Closed-form bounds for a C₁₄H₁₄ hydrocarbon with one hexagon in the Hubbard model

The molecule is C₁₄H₁₄, with the SMILES C=CC=C(C=C)C(=C)c1ccccc1. Its 14 carbons, numbered in that order, have one π orbital each, and the 14 bonds are 1–2–3–4–5–6, 7–8, 9–10–11–12–13–14, 4–7, 7–9 and 9–14. The Hamiltonian is H = −t Σ hᵢⱼ + U Σ nᵢ↑nᵢ↓, where hᵢⱼ = Σσ (c†ᵢσ cⱼσ + h.c.) hops along a bond. Here t = 1 and U = 4, so energies are in units of t.

We bracket E₀, the lowest energy of this finite lattice model with 14 π electrons, from the bond graph and its spectrum. Working figures are rounded, while bounds come from interval arithmetic.

Bounds are rounded outwards (lower ones down, upper ones up), and working figures to the nearest. Gaps and percentages come from the printed bounds, and a percentage after “at least” is rounded down.

The graph is bipartite, with the seven atoms 1, 3, 5, 7, 10, 12 and 14 on one sublattice and seven on the other, so by Lieb's theorem the ground state has spin 0. Its adjacency matrix A has no zero eigenvalues, and the eigenvalues are ±x, where y = x² solves y⁷ − 14y⁶ + 74y⁵ − 189y⁴ + 249y³ − 165y² + 48y − 4 = 0. So x = 2.28329, 1.91355, 1.41421, 1.20393, 1, 0.73632 and 0.36513. Dropping the repulsion gives E₀ ≥ −2Σx ≥ −17.833.

At half filling the repulsion equals 2Σ(nᵢ − 1)². Give each atom all of its repulsion and half of each hop. Its d neighbours act as one orbital with hopping √d/2, so that star's lowest energy is 1 − √(1 + d). With three of degree 1, eight of degree 2 and three of degree 3, E₀ ≥ −3×0.4143 − 8×0.7321 − 3×1.0000 = −10.0997.

Langer and Mattis's bound splits H − 14 by spin, into two copies of Tσ + Σsᵢ(nᵢσ − ½), where Tσ is one spin's hopping and sᵢ = 2nᵢ,−σ − 1 = ±1 is conserved. With s the diagonal matrix of those signs, each is at least −½tr√(A² + 1 − (As + sA)). Changing sign on one sublattice reverses only the last term, so by concavity it can be dropped:
E₀ ≥ 14 − tr√(A² + 1) ≈ 14 − 2(2.4927 + 2.1591 + 1.7320 + 1.5651 + 1.4142 + 1.2418 + 1.0646) = −9.3390, and the certified bound is E₀ ≥ −9.340.

For upper bounds, let the two spins fill the negative levels of −A with opposite staggered potentials ±Δ. At Δ = 1.6, with ω = √(x² + Δ²), each eigenvalue ±x contributes −x²/ω to the hopping energy and Δ/ω to the total staggered moment.

x | eigenvalues | ω | x²/ω | Δ/ω
2.28329 | 2 | 2.78808 | 1.86989 | 0.57387
1.91355 | 2 | 2.49433 | 1.46800 | 0.64145
1.41421 | 2 | 2.13541 | 0.93658 | 0.74927
1.20393 | 2 | 2.00236 | 0.72387 | 0.79906
1.00000 | 2 | 1.88680 | 0.53000 | 0.84800
0.73632 | 2 | 1.76130 | 0.30782 | 0.90842
0.36513 | 2 | 1.64113 | 0.08124 | 0.97494

The hopping energy is −11.83480, and the moment per atom is m = 0.785001. Each atom's double occupancy is (1 − mᵢ²)/4, and uneven moments only lower the total, so this spin-density wave's repulsion is at most 14(1 − m²) ≈ 5.37283, and E₀ ≤ −6.461. A self-consistent unrestricted determinant reaches −6.510, with |n↑ − n↓| = 0.88 (1, 8), 0.87 (6), 0.78 (3), 0.77 (5), 0.76 (2, 10, 11, 12, 13, 14), 0.69 (4, 7) and 0.68 (9) on the atoms in brackets.

A product of singlets puts the six-electron ground state on the hexagon {9, 10, 11, 12, 13, 14} (at most −3.6687) and the two-electron one on 1–2, 3–4, 5–6 and 7–8 (2 − √8 = −0.8284 each). The other four bonds average to zero, so E₀ ≤ −6.982.

With the product of singlets, −9.340 ≤ E₀ ≤ −6.982, a gap of 34% of that state's binding energy from separate atoms. A matrix-product state of bond dimension 200 reaches −8.170, so at least 50% of that gap is on the upper side. Redoing the closed-form constructions at other U, with Δ retuned (to 0, the free determinant, for U ≤ 1), gives:

U | E₀ ≥ | ≤ spin-density wave | ≤ product of singlets | gap to the best of these
0.5 | −16.201 | −16.082 | −14.337 | 0.74%
1 | −14.787 | −14.332 | −12.847 | 3.2%
2 | −12.493 | −10.847 | −10.353 | 15%
8 | −5.976 | −3.424 | −3.936 | 52%
16 | −3.334 | −1.740 | −2.045 | 63%